Completing the square for He₂H₂⁵⁺ as a trapezoid

Nuclei 1,2 (charge 2) are at height z = 0, 0.4 from the z axis, at azimuths 0° and 180°; nuclei 3,4 (charge 1) are at height z = 0.96, 0.8 from the z axis, at azimuths 0° and 180°. They are held fixed. An electron in ℝ³, at distances r₁, …, r₄ from them, has H = −½Δ − 2/r₁ − 2/r₂ − 1/r₃ − 1/r₄ in atomic units. We bound its ground energy E from below by an inequality that holds point by point.

Bounds are rounded outwards (lower ones down, upper ones up), and the proved floor on W also leaves a small margin. Gaps, and the percentages of them closed, come from the printed numbers.

For any real vector field F, ‖∇ψ + Fψ‖² ≥ 0 shows that E is at least the infimum of W = V + ½div F − ½|F|², V being H's potential. With unit vectors uᵢ pointing away from the nuclei, div uᵢ = 2/rᵢ. So F = 2u₁ + 2u₂ + u₃ + u₄ cancels V exactly, but reaches |F| = 6 far away and proves only E ≥ −18.

The point group C₂v makes the sites within {1,2} and {3,4} equivalent. The distances are
site | to 1 | to 2 | to 3 | to 4
1 | 0 | 0.8 | 1.04 | 1.54
3 | 1.04 | 1.54 | 0 | 1.6

Keep those cusps but let F = Σ fᵢuᵢ weaken with tᵢ = rᵢ/(rᵢ + 1). Then V + ½div F = Σ [(fᵢ − Zᵢ)/rᵢ + ½uᵢ·∇fᵢ], Zᵢ being the charges. Tuning the coefficients, and then searching among round ones nearby, gives
f₁ = 2 − 2t₁ − 4t₁² + 4t₁t₂ + 3.5t₁t₃ − 2.5t₁t₄,
f₃ = 1 − 2t₃ − 2t₃² + t₃t₁ + 0.5t₃t₂ + 2t₃t₄,
and the others by symmetry. Far away every t is 1, so Σ fᵢ = 2×1 + 2×0.5 = 3 and W = −4.5. At some nearer points, in floating point, with W from the two rounded columns before it:
point | all tᵢ | all fᵢ | V + ½div F | ½F² | W
centroid | 0.38 0.38 0.48 0.48 | 1.42 1.42 0.31 0.31 | −4.913 | 1.719 | −6.632
midway 1–2 | 0.29 0.29 0.56 0.56 | 1.59 1.59 0.13 0.13 | −5.547 | 0.019 | −5.566
midway 1–3 | 0.34 0.53 0.34 0.60 | 1.47 1.21 0.70 −0.08 | −4.221 | 1.652 | −5.873
midway 1–4 | 0.43 0.34 0.53 0.43 | 1.30 1.51 0.17 0.45 | −4.837 | 1.739 | −6.576
midway 3–4 | 0.51 0.51 0.44 0.44 | 1.21 1.21 0.45 0.45 | −3.963 | 2.483 | −6.446
At a nucleus W stays finite, but can depend on the direction of approach: −6.20 ± 0.25 at 1 and −5.36 ± 1.41 at 3. The lowest value that a search finds is −7.010, at the distances 0.35, 0.87, 1.1, 1.6 from the nuclei. Points prove nothing between them, so interval arithmetic covers space, up to symmetry, with about 20000 boxes, and proves W ≥ −7.02 in all of them and beyond. Hence E ≥ −7.02.

W is concave in the coefficients, so tuning them is a convex problem. The proved floors below come from unrounded coefficients, tuned with a penalty on their size and a margin far away to spare boxes; the last column is the optimum without those, on sample points and uncertified. If ten million boxes give no proof, the penalty is raised, and the table counts only the last try. Gaps are measured from the top of −6.5125 ≤ E ≤ −6.5055, which 15 Sturmian shells give in 3.3 s.
terms in fᵢ | coefficients | E ≥ | gap/(−E) | boxes | time | optimum
tᵢ | 2 | −10.5 | 61% | 2000 | 0.2 s | −10.4
up to tᵢ² | 4 | −8.82 | 36% | 6000 | 0.2 s | −8.72
up to tᵢ⁴ | 8 | −7.72 | 19% | 60000 | 0.4 s | −7.68
up to tᵢ², tᵢtⱼ | 10 | −6.87 | 5.6% | 100000 | 0.7 s | −6.84
up to tᵢ³, tᵢtⱼ | 12 | −6.66 | 2.4% | 800000 | 2.2 s | −6.65
up to tᵢ⁴, tᵢtⱼ, tᵢ²tⱼ, tᵢtⱼ² | 26 | −6.557 | 0.79% | 3000000 | 7.5 s | −6.542

From the optimum −8.72, two more powers of tᵢ close 47% of the gap, and the products tᵢtⱼ instead close 85%. Leaving out one product and its symmetric partners lowers the optimum −6.84 to −7.00 for t₁t₃ (1.04 apart), −6.98 for t₁t₂ (0.8 apart), −6.95 for t₁t₄ (1.54 apart) and −6.93 for t₃t₄ (1.6 apart).